CH⁶⁺ at a bond length of 0.6: bounding the mean inverse distance from the nucleus of charge 6 from both sides by a moment bootstrap

An electron moves around two fixed nuclei on the z axis: A, of charge 6, at z = −0.3, and B, of charge 1, at z = 0.3. Its distances are a from A and b from B. E is the ground-state energy. In atomic units, without the constant Coulomb energy between A and B,
  H = −∇²/2 + V, with V = −6/a − 1/b.
Take it as known from a trial state that E ≤ −19.6763. The trial state's other means are not bounds, however. The task is to bound the mean inverse distance from the nucleus of charge 6 in the exact state, without a basis set.

Use the prolate spheroidal coordinates λ = 5(a + b)/3 and μ = 5(a − b)/3, and let p = λ² − μ², so that λ ≥ 1, −1 ≤ μ ≤ 1 and V = 50μ/(3p) − 70λ/(3p). The lowest state is unique and has no nodes, so it is a function of λ and μ. With Δ = ∇²,
  |∇λ|² = 100(λ² − 1)/(9p), |∇μ|² = 100(1 − μ²)/(9p), ∇λ·∇μ = 0, Δλ = 200λ/(9p), Δμ = −200μ/(9p).
The quantity to bound is the mean of O = 10λ/(3p) − 10μ/(3p). In the trial state, which comes from a large variational calculation, this mean is about 6.00 (computed).

Let ψ be the lowest state, ⟨X⟩ the mean of X with weight |ψ|², and g = ∇ ln ψ. For any function f, ⟨f(H − E)⟩ = 0, which after integrating by parts reads
  ⟨f|g|²/2 + f(V − E) − Δf/4⟩ = 0.
For any vector field Y, integrating by parts gives
  ⟨Y·g + div Y/2⟩ = 0,
where div(h∇v) = ∇h·∇v + hΔv. Here Y and ∇f must stay bounded near the charges, have no jumps, and grow at most like a power, so that no boundary term is left. The bootstrap keeps a few of these identities, forgets that they come from a wave function, and allows any probability distribution of the configuration and of g that satisfies them. The bound is the most extreme mean of any allowed distribution. An identity that this distribution already satisfies can't improve it alone. One that it violates may not either, if other distributions tie with it. To prove a bound, add the identities with multipliers, so that f and Y become sums. Completing the square in g gives
  ⟨f(V − E) − Δf/4 + div Y/2 − |Y|²/(2f)⟩ ≤ 0, provided that f ≥ 0.
As f ≥ 0, this stays true with E raised to −19.6763. Call the function in these brackets U. Then if O + U ≥ C everywhere, ⟨O⟩ ≥ C, and if O − U ≤ C everywhere, ⟨O⟩ ≤ C. “Proved” means that this was verified rigorously for all configurations by Bernstein subdivision. Proved bounds are rounded outwards. Limits are for ε → 0⁺, and a vanishing probability can still add to a mean that is large there. The distributions are rounded, so they meet even the kept identities only to within about 3% of their terms.

Each round scans a list of 27 simple identities (26 for the upper bound) for single additions, taking each f with its matching Y. It also looks for groups, by adding all the identities up to some degree and, if they gain, dropping the least useful in turn. It sets aside additions that gain too little, are numerically doubtful, or would bring more than 6 new identities or 14 in all. Of the rest it keeps the one with the largest estimate of ln(old gap/new gap)/(n + 1), even if another has a better bound. Here n is the number of identities added, and the gap is to the trial state's mean of O. Any other additions shown are picked afterwards, and only if their bounds are worse and don't nearly tie. The tests on the distributions also come afterwards, and play no part in the choice.

First the lower bound. Start with (1) and (2):
  (1) f = 1: ⟨|g|²⟩/2 + 50⟨μ/p⟩/3 − 70⟨λ/p⟩/3 − E = 0.
  (2) Y = ∇λ: ⟨∇λ·g⟩ + 100⟨λ/p⟩/9 = 0.
With f = 0.2 and Y = 0.12∇λ, ⟨O⟩ ≥ 3.5 is proved.
The allowed distribution with the smallest ⟨O⟩ is about this one (computed), which no wave function has:
  probability 0.86 at λ = 1/ε + 1, μ = 0 (far away, in the midplane), with g = −0.6∇λ
  probability 0.14 at λ = 2, μ = 1 (on the axis, 0.30 from B), with g = −0.6∇λ
  probability ε at λ = 1, μ = ε − 1 (at A), with g = −0.6∇λ

Round 1. Some of the candidate identities, tested on this distribution with E = −19.6763:
  (3) f = λ: ⟨λ|g|²⟩/2 − 50⟨λ/p⟩/9 − 70⟨λ²/p⟩/3 + 50⟨λμ/p⟩/3 − E⟨λ⟩ = 0.
    Here the left side tends to +∞.
  (4) Y = λ∇λ: ⟨λ∇λ·g⟩ + 50⟨λ²/p⟩/3 − 50⟨1/p⟩/9 = 0.
    Here the left side tends to −∞.
  (5) f = μ: ⟨μ|g|²⟩/2 + 50⟨μ/p⟩/9 − 70⟨λμ/p⟩/3 + 50⟨μ²/p⟩/3 − E⟨μ⟩ = 0.
    Here the left side is 0.28 − 2.52 + 9.49 + 9.11 + 2.75 ≈ 19.11.
  (6) Y = μ∇λ: ⟨μ∇λ·g⟩ + 100⟨λμ/p⟩/9 = 0.
    Here the left side is −0.93 − 4.52 ≈ −5.45.
  (7) Y = μ∇μ: ⟨μ∇μ·g⟩ + 50⟨1/p⟩/9 − 50⟨μ²/p⟩/3 = 0.
    Here the left side is 0 + 3.04 − 9.11 ≈ −6.07.
  (8) Y = λ∇μ: ⟨λ∇μ·g⟩ − 100⟨λμ/p⟩/9 = 0.
    Here the left side is 0 + 4.52 ≈ 4.52.
Adding identities to those kept so far would give (computed):
  (3) and (4): ⟨O⟩ ≥ 3.80
  (5) and (6): no gain (meaning under about 1% of what is left to gain)
  (3), (4), (7) and (8): ⟨O⟩ ≥ 5.27
Keep (3), (4), (7) and (8). Leaving one of them out would give, for example (computed):
  (3), (7) and (8) alone: ⟨O⟩ ≥ 4.53
  (3), (4) and (7) alone: ⟨O⟩ ≥ 4.13
With f = 0.212 + 0.39λ and Y = (0.35 + 0.7λ)∇λ + (0.6λ − 0.2μ)∇μ, ⟨O⟩ ≥ 5.23 is proved.
The allowed distribution with the smallest ⟨O⟩ is about this one (computed), which no wave function has:
  probability 0.5 at λ = 1.49, μ = −0.84 (0.20 from A), with g = −1.76∇λ − 1.34∇μ
  probability 0.27 at λ = 1, μ = −0.63 (between A and B, 0.11 from A), with g = −1.74∇λ − 1.21∇μ
  probability 0.23 at λ = 1.87, μ = 1 (on the axis, 0.26 from B), with g = −1.76∇λ − 0.979∇μ

Round 2. Some of the candidate identities, tested on this distribution with E = −19.6763:
  (6) as above.
    Here the left side is 2.12 − 5.81 ≈ −3.69.
  (9) Y = μ²∇μ: ⟨μ²∇μ·g⟩ + 100⟨μ/p⟩/9 − 200⟨μ³/p⟩/9 = 0.
    Here the left side is −2.46 − 5.19 + 4.79 ≈ −2.86.
  (10) Y = ∇μ: ⟨∇μ·g⟩ − 100⟨μ/p⟩/9 = 0.
    Here the left side is −5.08 + 5.19 ≈ 0.11.
Adding identities to those kept so far would give (computed):
  (6): ⟨O⟩ ≥ 5.36
  (9): ⟨O⟩ ≥ 5.56
  (10): ⟨O⟩ ≥ 5.29
Keep (9). With f = 0.326 + 0.544λ and Y = (0.595 + λ)∇λ + (λ − 0.38μ − 0.17μ²)∇μ, ⟨O⟩ ≥ 5.54 is proved.
The allowed distribution with the smallest ⟨O⟩ is about this one (computed), which no wave function has:
  probability 0.63 at λ = 1.2, μ = −0.52 (0.20 from A), with g = −1.83∇λ − 1.38∇μ
  probability 0.21 at λ = 1.3, μ = −1 (on the axis, 0.090 from A), with g = −1.83∇λ − 1.46∇μ
  probability 0.16 at λ = 2.55, μ = 1 (on the axis, 0.47 from B), with g = −1.84∇λ − 1.17∇μ

Round 3. Some of the candidate identities, tested on this distribution with E = −19.6763:
  (11) Y = μ²∇λ: ⟨μ²∇λ·g⟩ + 100⟨λμ²/p⟩/9 = 0.
    Here the left side is −8.84 + 7.16 ≈ −1.68.
  (12) f = μ²: ⟨μ²|g|²⟩/2 − 50⟨1/p⟩/9 + 50⟨μ²/p⟩/3 − 70⟨λμ²/p⟩/3 + 50⟨μ³/p⟩/3 − E⟨μ²⟩ = 0.
    Here the left side is 9.2 − 4.8 + 8.0 − 15.0 − 5.9 + 10.6 ≈ 2.1.
  (10) as above.
    Here the left side is −6.03 + 6.17 ≈ 0.14.
  (5) as above.
    Here the left side is −5.4 − 3.1 + 15.3 + 8.0 − 7.4 ≈ 7.4.
  (6) as above.
    Here the left side is 3.50 − 7.31 ≈ −3.81.
Adding identities to those kept so far would give (computed):
  (11) and (12): ⟨O⟩ ≥ 5.87
  (10): ⟨O⟩ ≥ 5.62
  (5) and (6): ⟨O⟩ ≥ 5.82
Keep (11) and (12). Leaving one of them out would give, for example (computed):
  (11) alone: ⟨O⟩ ≥ 5.64
  (12) alone: ⟨O⟩ ≥ 5.60
With f = 0.2617 + 0.641λ − 0.39μ² and Y = (0.5093 + 1.19λ − 0.74μ²)∇λ + (1.1λ − 0.728μ − 0.83μ²)∇μ, ⟨O⟩ ≥ 5.866 is proved.
The allowed distribution with the smallest ⟨O⟩ is about this one (computed), which no wave function has:
  probability 0.507 at λ = 1.54, μ = −0.53 (0.30 from A), with g = −1.87∇λ − 1.62∇μ
  probability 0.22 at λ = 1.33, μ = −1 (on the axis, 0.099 from A), with g = −1.87∇λ − 1.88∇μ
  probability 0.17 at λ = 1, μ = −0.69 (between A and B, 0.093 from A), with g = −1.88∇λ − 1.68∇μ
  probability 0.071 at λ = 2.71, μ = 0.83 (0.56 from B), with g = −1.86∇λ − 1.04∇μ
  probability 0.032 at λ = 1, μ = 0.53 (between A and B, 0.14 from B), with g = −1.88∇λ − 0.606∇μ

Round 4. Some of the candidate identities, tested on this distribution with E = −19.6763:
  (13) Y = λμ∇λ: ⟨λμ∇λ·g⟩ + 50⟨λ²μ/p⟩/3 − 50⟨μ/p⟩/9 = 0.
    Here the left side is 8.6 − 15.8 + 3.4 ≈ −3.8.
  (5) as above.
    Here the left side is −9.8 − 3.4 + 17.6 + 8.8 − 10.4 ≈ 2.8.
  (6) as above.
    Here the left side is 7.07 − 8.39 ≈ −1.32.
  (14) f = λ²: ⟨λ²|g|²⟩/2 + 50⟨1/p⟩/9 − 50⟨λ²/p⟩/3 − 70⟨λ³/p⟩/3 + 50⟨λ²μ/p⟩/3 − E⟨λ²⟩ = 0.
    Here the left side is 41.3 + 5.0 − 25.5 − 49.9 − 15.8 + 45.6 ≈ 0.7.
  (15) Y = λ²∇λ: ⟨λ²∇λ·g⟩ + 200⟨λ³/p⟩/9 − 100⟨λ/p⟩/9 = 0.
    Here the left side is −34.7 + 47.6 − 12.8 ≈ 0.1.
  (10) as above.
    Here the left side is −6.57 + 6.73 ≈ 0.16.
Adding identities to those kept so far would give (computed):
  (13): ⟨O⟩ ≥ 5.880
  (5) and (6): ⟨O⟩ ≥ 5.936
  (14) and (15): ⟨O⟩ ≥ 5.875
  (10): ⟨O⟩ ≥ 5.907
Keep (5) and (6). Leaving one of them out would give, for example (computed):
  (6) alone: ⟨O⟩ ≥ 5.878
  (5) alone: ⟨O⟩ ≥ 5.881
With f = 0.1554 + 0.569λ + 0.26μ − 0.27μ² and Y = (0.267 + 1.054λ + 0.45μ − 0.53μ²)∇λ + (0.98λ − 0.054μ − 0.59μ²)∇μ, ⟨O⟩ ≥ 5.934 is proved.

Now the upper bound. Start with (1) and (2).
With f = 0.19 and Y = 1.3∇λ, ⟨O⟩ ≤ 46 is proved.

Round 1. Adding identities to those kept so far would give (computed):
  (7) and (10): ⟨O⟩ ≤ 7
  (7): ⟨O⟩ ≤ 10
  (10): ⟨O⟩ ≤ 10
  (6): no gain
Keep (7) and (10). With f = 1.05 and Y = 2.24∇λ + (1.9 − 0.3μ)∇μ, ⟨O⟩ ≤ 7.08 is proved.
The allowed distribution with the largest ⟨O⟩ is about this one (computed), which no wave function has:
  probability 0.945 at λ = 1.26, μ = −0.81 (0.14 from A), with g = −2.13∇λ − 2.04∇μ
  probability 0.055 at λ = 1.25, μ = 1 (on the axis, 0.075 from B), with g = −2.13∇λ − 1.52∇μ

Round 2. Some of the candidate identities, tested on this distribution with E = −19.6763:
  (5) as above.
    Here the left side is −17.3 − 4.0 + 21.3 + 12.7 − 14.0 ≈ −1.3.
  (8) as above.
    Here the left side is −10.0 + 10.1 ≈ 0.1.
  (6) as above.
    Here the left side is 10.1 − 10.1 ≈ 0.0.
  (3) as above.
    Here the left side is 30.8 − 7.8 − 41.1 − 15.2 + 24.8 ≈ −8.5.
  (4) as above.
    Here the left side is −19.4 + 29.4 − 6.2 ≈ 3.8.
Adding identities to those kept so far would give (computed):
  (8): no gain
  (5) and (6): ⟨O⟩ ≤ 6.35
  (3) and (4): no gain
Keep (5) and (6). Leaving one of them out would give, for example (computed):
  (5) alone: no gain
  (6) alone: no gain
With f = 0.963 − 0.8μ and Y = (2.02 − 1.5μ)∇λ + (1.52 − 1.53μ)∇μ, ⟨O⟩ ≤ 6.36 is proved.
One more round was tried, but did not end in a better proved bound.

Together, 5.934 ≤ ⟨O⟩ ≤ 6.36.